Handy–Bessis bounds for a superconducting island with Josephson energy −20 cos φ + 6 cos 2φ − 0.4 sin 2φ

A superconducting island has H = 4n² + V in units of its charging energy e²/2C, with V = −20 cos φ + 6 cos 2φ − 0.4 sin 2φ. The phase φ has period 2π, and n = −i d/dφ counts Cooper pairs, with no cut-off. V has a local minimum of −14.7 at φ ≈ 0.619; a local minimum of −14.0 at φ ≈ −0.522; a local maximum of −13.9 at φ ≈ −0.212; a local maximum of 26.0 at φ ≈ 3.12. Bound the lowest level, E₀.

Bounds, including derived ones, are rounded outwards (lower ones down, upper ones up). Widths come from the printed numbers.

The lowest state has no node, so cₜ = ∫ψ cos tφ dφ and sₜ = ∫ψ sin tφ dφ are the moments of a positive measure. For a test function h, (H − E)h = R with
  R = −4h″ + (−20 cos φ + 6 cos 2φ − 0.4 sin 2φ − E)h.
At E = E₀, ∫Rψ dφ = 0. Taking h = cos tφ and sin tφ gives
  3cₜ₊₂ − 10cₜ₊₁ + [4t² − E]cₜ − 10cₜ₋₁ + 3cₜ₋₂ − 0.2sₜ₊₂ + 0.2sₜ₋₂ = 0
  0.2cₜ₊₂ − 0.2cₜ₋₂ + 3sₜ₊₂ − 10sₜ₊₁ + [4t² − E]sₜ − 10sₜ₋₁ + 3sₜ₋₂ = 0
With c₀ = 1, in terms of E, c₁, s₁ and c₂,
  s₂ = −2.5E − 50c₁ + 15c₂
  s₃ = (−50 − 1875E − 37450c₁ − 5Ec₁ − 76s₁ + 75Es₁ + 11200c₂)/226
  c₃ = (750 − 125E − 3024c₁ + 75Ec₁ + 10s₁ + 5Es₁ + 1500c₂)/226
  s₄ = (−68220 − 722000E − 42375E² − 14387600c₁ − 855000Ec₁ + 112000s₁ + 56000Es₁ + 4275080c₂ + 253120Ec₂)/51076
  c₄ = (509376 − 142300E − 2825E² − 3067000c₁ − 500Ec₁ + 15000s₁ + 7500Es₁ + 1142600c₂ + 33900Ec₂)/51076

Their Toeplitz matrix must be positive. Where that fails, some h has R > 0, which the integral above forbids at E₀. At E = −13,
  h = 50 + 40 cos φ + 10 sin φ + cos 2φ
  h″ = −40 cos φ − 10 sin φ − 4 cos 2φ
  R = 253 − 212 cos φ + 132 sin φ − 71 cos 2φ − 120 sin 2φ + 112 cos 3φ + 22 sin 3φ + 3 cos 4φ − 0.2 sin 4φ
R is positive, with minimum 5.1 at φ ≈ 0.690. As h > 0 too, the local energy E + R/h exceeds E, and E₀ > −13 (Barta).
At E = −11.46,
  h = 81.18 + 96 cos φ + 4 sin φ + 17 cos 2φ + 2.8 sin 2φ − 3 cos 3φ + 0.8 sin 3φ − cos 4φ
  h″ = −96 cos φ − 4 sin φ − 68 cos 2φ − 11.2 sin 2φ + 27 cos 3φ − 7.2 sin 3φ + 16 cos 4φ
  R = 20.7628 − 31.4 cos φ + 4.44 sin φ + 20.9 cos 2φ − 3.784 sin 2φ − 13.58 cos 3φ + 2.768 sin 3φ + 6.1 cos 4φ − 3 sin 4φ + 1.16 cos 5φ + 3 sin 5φ − 3 cos 6φ + 0.2 sin 6φ
R is positive, with minimum 0.078 at φ ≈ 0.835. Also h > 0, so E₀ > −11.46.
At E = −10,
  h = −4 − 10 cos φ − cos 2φ
  h″ = 10 cos φ + 4 cos 2φ
  R = 57 − 80 cos φ + 2 sin φ + 50 cos 2φ + 1.6 sin 2φ − 20 cos 3φ + 2 sin 3φ − 3 cos 4φ + 0.2 sin 4φ
R is positive, with minimum 2.8 at φ ≈ −1.46. Here h changes sign at φ ≈ ±1.90. Kept only where h < 0, so that hR < 0, the test function is a trial state of energy below E, so E₀ < −10.
At E = −11.4,
  h = −76.1 − 92.5 cos φ − 3.5 sin φ − 16 cos 2φ − 2.5 sin 2φ + 2.6 cos 3φ − 0.8 sin 3φ + cos 4φ
  h″ = 92.5 cos φ + 3.5 sin φ + 64 cos 2φ + 10 sin 2φ − 23.4 cos 3φ + 7.2 sin 3φ − 16 cos 4φ
  R = 9.96 − 11.34 cos φ − 1.78 sin φ + 7 cos 2φ + 5.14 sin 2φ − 4.96 cos 3φ − 4.92 sin 3φ + 0.9 cos 4φ + 3.7 sin 4φ − 2.36 cos 5φ − 2.92 sin 5φ + 3 cos 6φ − 0.2 sin 6φ
R is positive, with minimum 0.16 at φ ≈ 0.298. Here h < 0, so the local energy E + R/h is below E, and E₀ < −11.4.
The table has the best bounds found as more moments are used, each with an exactly checked h. Diagonalization guides the search for E. The interval's width is relative to the first excitation energy, E₁ − E₀ ≈ 7.33.

moments up to | matrix size | E₀ | width | seconds
harmonic 2 | 3 | [−14.8, 26.1] | 5.6 | 0.03
harmonic 4 | 5 | [−12.5, −10.4] | 0.29 | 0.04
harmonic 6 | 7 | [−11.449, −11.410] | 0.0053 | 0.06
harmonic 8 | 9 | [−11.4303, −11.4290] | 1.8×10⁻⁴ | 0.07
harmonic 10 | 11 | [−11.429695, −11.429663] | 4.4×10⁻⁶ | 0.07
harmonic 12 | 13 | [−11.42967894, −11.42967857] | 5.0×10⁻⁸ | 0.09

E₀ is concave in the coefficient of sin 2φ in V, with slope ⟨sin 2φ⟩. The same method gives E₀ ≥ −11.4341199 at −0.5 and E₀ ≥ −11.426222 at −0.3. The chords to E₀ ≤ −11.42967857 at −0.4 put ⟨sin 2φ⟩ in [0.0345, 0.0445], and diagonalization gives 0.0395.

Let E* be the lowest level for V = −20 cos φ + 6 cos 2φ − 0.2 sin 2φ. With test functions h,
  R = −4h″ + (−20 cos φ + 6 cos 2φ − 0.2 sin 2φ − E)h
  3cₜ₊₂ − 10cₜ₊₁ + [4t² − E]cₜ − 10cₜ₋₁ + 3cₜ₋₂ − 0.1sₜ₊₂ + 0.1sₜ₋₂ = 0
  0.1cₜ₊₂ − 0.1cₜ₋₂ + 3sₜ₊₂ − 10sₜ₊₁ + [4t² − E]sₜ − 10sₜ₋₁ + 3sₜ₋₂ = 0
  s₂ = −5E − 100c₁ + 30c₂
  s₃ = (−100 − 15000E − 299900c₁ − 10Ec₁ − 301s₁ + 300Es₁ + 89900c₂)/901
  c₃ = (3000 − 500E − 12099c₁ + 300Ec₁ + 20s₁ + 10Es₁ + 6000c₂)/901
At E = −13,
  h = 50 + 40 cos φ + cos 2φ
  h″ = −40 cos φ − 4 cos 2φ
  R = 253 − 210 cos φ − 4 sin φ − 71 cos 2φ − 10 sin 2φ + 110 cos 3φ − 4 sin 3φ + 3 cos 4φ − 0.1 sin 4φ
R is positive, with minimum 5.9 at φ ≈ 0.716. Also h > 0, so E* > −13.
At E = −10,
  h = −4 − 10 cos φ − cos 2φ
  h″ = 10 cos φ + 4 cos 2φ
  R = 57 − 80 cos φ + sin φ + 50 cos 2φ + 0.8 sin 2φ − 20 cos 3φ + sin 3φ − 3 cos 4φ + 0.1 sin 4φ
R is positive, with minimum 3.0 at φ ≈ −1.47. Here h changes sign at φ ≈ ±1.90, so E* < −10.
Moments up to harmonic 12 put E* in [−11.42375107, −11.42375070], and E* − E₀ in [0.00592750, 0.00592824].